Is there a gap in a weighted Motzkin chain?

Each site of an infinite chain has the states |0⟩, |u⟩, |d⟩, and H = Σhᵢ, where hᵢ acts on 2 consecutive sites as P₁ + P₂ + P₃, with orthogonal projectors on
P₁: |0u⟩ − 2|u0⟩
P₂: 2|d0⟩ − |0d⟩
P₃: |00⟩ − 4|ud⟩
Bound Δ, the infimum of the positive spectrum over all finite defects and domain walls between zero-energy states.

All bounds are rounded outwards (lower ones down, upper ones up). The percentage width comes from the printed bounds, as does the percentage after “at least”, which is rounded down.

The moves conserve the count N(u) − N(d). Up to period 3, the repeating patterns on which no term acts are u and d.

Upper bounds. H maps a finite defect in such patterns only to other shapes and positions of it, and any positive level among these is at least Δ (z is the Bloch phase per step, tried at ±1). A search of hundreds of defects for low levels gave this example:
- …uuu 0 uuu… only hops, in steps of 1. On it 5H = 5 − 2z − 2z⁻¹. At z = 1 this is 1/5.

On 3 sites, h₁+h₂ splits the strings on which it acts into connected classes:
000 0ud u0d ud0: [[10,−20,0,−20], [−20,97,−34,0], [0,−34,85,−34], [−20,0,−34,148]]/85, characteristic polynomial 7225x⁴ − 28900x³ + 35369x² − 12938x + 144, eigenvalues 0.0115, 0.643, 1.36, 1.99
00u 0u0 u00 uud udu (and 1 more with this spectrum): [[22,−34,0,0,−20], [−34,85,−34,0,0], [0,−34,73,−20,0], [0,0,−20,80,0], [−20,0,0,0,80]]/85, characteristic polynomial x(7225x⁴ − 28900x³ + 41769x² − 25738x + 5648), eigenvalues 0, 0.535, 0.949, 1.05, 1.47
0uu u0u uu0 (and 2 more with this spectrum): [[1,−2,0], [−2,5,−2], [0,−2,4]]/5, eigenvalues 0, 3/5, 7/5

Lower bounds. Let εₘ be the least nonzero level of m consecutive terms with open ends. Terms more than 1 apart commute, so their products are ≥ 0, and ‖h‖ ≤ 1. Squaring the block and adding its translates, as Knabe did, then gives Δ ≥ (mεₘ − 1)/(m − 1), which no length below makes positive. More flexibly, a semidefinite program makes Σᵢⱼhᵢhⱼ/(m − |i − j|) − γΣhᵢ/m + Y⊗1 − 1⊗Y ≥ 0 on the block, where Y acts on the excited states of m − 1 terms, within each class of strings that they connect. Over all translates Y cancels and only distant products are missing, so H² ≥ γH and Δ ≥ γ.
m | largest matrix | εₘ ≥ | in the class of | unknowns in Y | γ | seconds
2 | 5 | 0.0114 | 000 | 3 | fails (≈ −0.45) | 0.01
3 | 12 | 0.00929 | 000u | 39 | 0.0771 | 0.04
4 | 30 | 0.00876 | 000uu | 333 | 0.115 | 0.1
5 | 76 | 0.00863 | 000uuu | 2550 | 0.151 | 4
6 | 196 | 0.00860 | 000uuuu | – | not run | 0.1

What mattered at m = 4. Each version of that inequality is limited by a worst block state (uncertified), whose products at distance 0, 1, … add up to about the best γ, in units of its energy. With Y = 0 it has 45, 52, 3, <1% of its energy on successive terms (averaged over degenerate states), whereas Y forces equal shares.
version | % of its energy in the leading parts of h | products by distance | γ
Y = 0 | P₂: 49, P₃: 36, P₁: 15 | 1.000, −1.353, 0.054, 0.002 | none
no products beyond distance 1 | P₂: 68, P₃: 28, P₁: 4 | 1.0000, −0.9440 | 0.0560
full | P₂: 70, P₃: 26, P₁: 4 | 1.000, −0.918, 0.018, 0.015 | 0.115

So 0.151 ≤ Δ ≤ 1/5, a width of 25% of the upper bound. The level ε₆ ≤ 0.00861, with 45, 52, 3, <1, ≈0, ≈0% of its energy on successive terms (averaged over its degenerate states), lies at least 94% below Δ: the ends put it inside the bulk gap.